7 to 23 fermions held together by a power-law potential in one dimension

N identical fermions move in the one-dimensional continuum at zero total momentum, with H = Σpᵢ²/2m + Σv(rᵢⱼ) over all pairs and v(r) = r³. Units are ħ = m = 1. They have four spin states. Bound the bottom E of the spectrum when these hold 2 + 2 + 2 + 1, 3 + 2 + 2 + 2, 5 + 5 + 5 + 4 or 6 + 6 + 6 + 5 particles.

Bounds are rounded outwards (lower ones down, upper ones up), with each boson energy in the summary rounded up. Gaps come from the printed numbers.

Pairs. At zero total momentum H is the sum over pairs of ap² + v with a = 2/N (Hall–Post), so an even pair is above that operator's lowest even level, and an odd pair above its lowest odd one. Even pairs outnumber odd ones by at most Σ(column − row) over the Young diagram whose columns are the spin populations.
Stars. H is also half the sum, over each choice of a central particle, of the others moving independently around it in ap² + v with a = 1/(N − 1) (Lévy-Leblond). They must fill its levels by Pauli's rule. Let Fₙ be the sum of the lowest n, and F′ₙ the same for particles that must vanish at the centre, which see each odd level twice. A spin state with n particles then contributes [(N − n)Fₙ + nF′ₙ₋₁]/2.
Upper bounds come from determinants of oscillator orbitals, the lowest being exp(−r²/2s). With Q quanta, their internal kinetic energy is (Q + (1/2)(N − 1))/2s, and their potential energy is a sum of Talmi integrals Iₖ, the means of v in the densities r²ᵏ exp(−r²/2s). As v is convex in r², any tangent α + λr² lies below it, and that solvable problem bounds E from the same side (envelope theory).

N = 2 + 2 + 2 + 1. At a = 2/7 the even and odd levels are at least 0.482 and 1.627. The diagram gives 6, so on average at least 7.5 of the 21 pairs are odd, and E ≥ 13.5 × 0.482 + 7.5 × 1.627 ≥ 18.70. At a = 1/6 the lowest states are at or above 0.349, 1.177 and 2.174, so E ≥ 7.5 F₂ + 3 F′₁ + 3 F₁ = 7.5 × 1.526 + 3 × 1.177 + 3 × 0.349 ≥ 16.02. The determinant has Q = 3 and ⟨H⟩ = 3/s + (51/4)I₀ + 6I₁ + (9/4)I₂. At s = 0.221, I₀, I₁, … ≈ 0.1658, 0.6632, 1.326, so ⟨H⟩ ≈ 13.575 + 9.077 and E ≤ 22.66. The tangent at r = 0.717 has α ≈ −0.18430 and λ ≈ 1.0755, so E ≥ 21α + 6√(14λ) ≥ 19.41.

N = 3 + 2 + 2 + 2. At a = 2/9 the even and odd levels are at least 0.414 and 1.399. The diagram gives 6, so at least 15 of the 36 pairs are odd, and E ≥ 21 × 0.414 + 15 × 1.399 ≥ 29.67. At a = 1/8 the lowest states are at or above 0.293, 0.990, 1.829 and 2.734, so E ≥ 3 F₃ + 1.5 F′₂ + 10.5 F₂ + 3 F′₁ = 3 × 3.112 + 1.5 × 1.980 + 10.5 × 1.283 + 3 × 0.990 ≥ 28.74. The determinant has Q = 6 and ⟨H⟩ = 5/s + (303/16)I₀ + (189/16)I₁ + (9/16)I₂ + (75/16)I₃. At s = 0.191, I₀, I₁, … ≈ 0.1332, 0.5328, 1.066, 1.705, so ⟨H⟩ ≈ 26.18 + 17.41 and E ≤ 43.59. The tangent at r = 0.746 has α ≈ −0.2076 and λ ≈ 1.119, so E ≥ 36α + 10√(18λ) ≥ 37.40.

N = 5 + 5 + 5 + 4. At a = 2/19 the even and odd levels are at least 0.2649 and 0.8938. The diagram gives −9, so at least 90 of the 171 pairs are odd, and E ≥ 81 × 0.2649 + 90 × 0.8938 ≥ 101.8. At a = 1/18 the lowest states are at or above 0.1805, 0.6091, 1.1245, 1.6810, 2.2720 and 2.8898, so E ≥ 21 F₅ + 7.5 F′₄ + 7.5 F₄ + 2 F′₃ = 21 × 5.8671 + 7.5 × 4.5802 + 7.5 × 3.5951 + 2 × 2.8992 ≥ 190.3. The determinant has Q = 36 and ⟨H⟩ ≈ 22.5/s + 2800 s^(3/2). At s = 0.123, ⟨H⟩ ≈ 182.9 + 120.8 and E ≤ 303.7. The tangent at r = 0.848 has α ≈ −0.3049 and λ ≈ 1.272, so E ≥ 171α + 45√(38λ) ≥ 260.7.

N = 6 + 6 + 6 + 5. At a = 2/23 the even and odd levels are at least 0.2362 and 0.7970. The diagram gives −22, so on average at least 137.5 of the 253 pairs are odd, and E ≥ 115.5 × 0.2362 + 137.5 × 0.7970 ≥ 136.8. At a = 1/22 the lowest states are at or above 0.1601, 0.5400, 0.9970, 1.4903, 2.0143, 2.5619 and 3.1303, so E ≥ 25.5 F₆ + 9 F′₅ + 9 F₅ + 2.5 F′₄ = 25.5 × 7.7636 + 9 × 6.6225 + 9 × 5.2017 + 2.5 × 4.0606 ≥ 314.5. The determinant has Q = 55 and ⟨H⟩ ≈ 33/s + 5455.2 s^(3/2). At s = 0.11, ⟨H⟩ ≈ 300.00 + 199.02 and E ≤ 499.1. The tangent at r = 0.878 has α ≈ −0.3384 and λ ≈ 1.317, so E ≥ 253α + 66√(46λ) ≥ 428.0.

Summary. The first bound puts every pair in the even level. The gap is between the best lower bound and the upper one, relative to the trial state's kinetic energy.
N | no Pauli rule | parity | stars | envelope | upper bound | gap
2 + 2 + 2 + 1 | 10.12 | 18.70 | 16.02 | 19.41 | 22.66 | 24% (envelope)
3 + 2 + 2 + 2 | 14.90 | 29.67 | 28.74 | 37.40 | 43.59 | 24% (envelope)
5 + 5 + 5 + 4 | 45.2 | 101.8 | 190.3 | 260.7 | 303.7 | 24% (envelope)
6 + 6 + 6 + 5 | 59.7 | 136.8 | 314.5 | 428.0 | 499.1 | 24% (envelope)
Subtracting the energy of a Gaussian state of as many bosons proves that antisymmetry costs at least 19.41 − 10.19 = 9.22 for N = 7, 37.40 − 15.02 = 22.38 for N = 9, 260.7 − 45.6 = 215.1 for N = 19 and 428.0 − 60.2 = 367.8 for N = 23.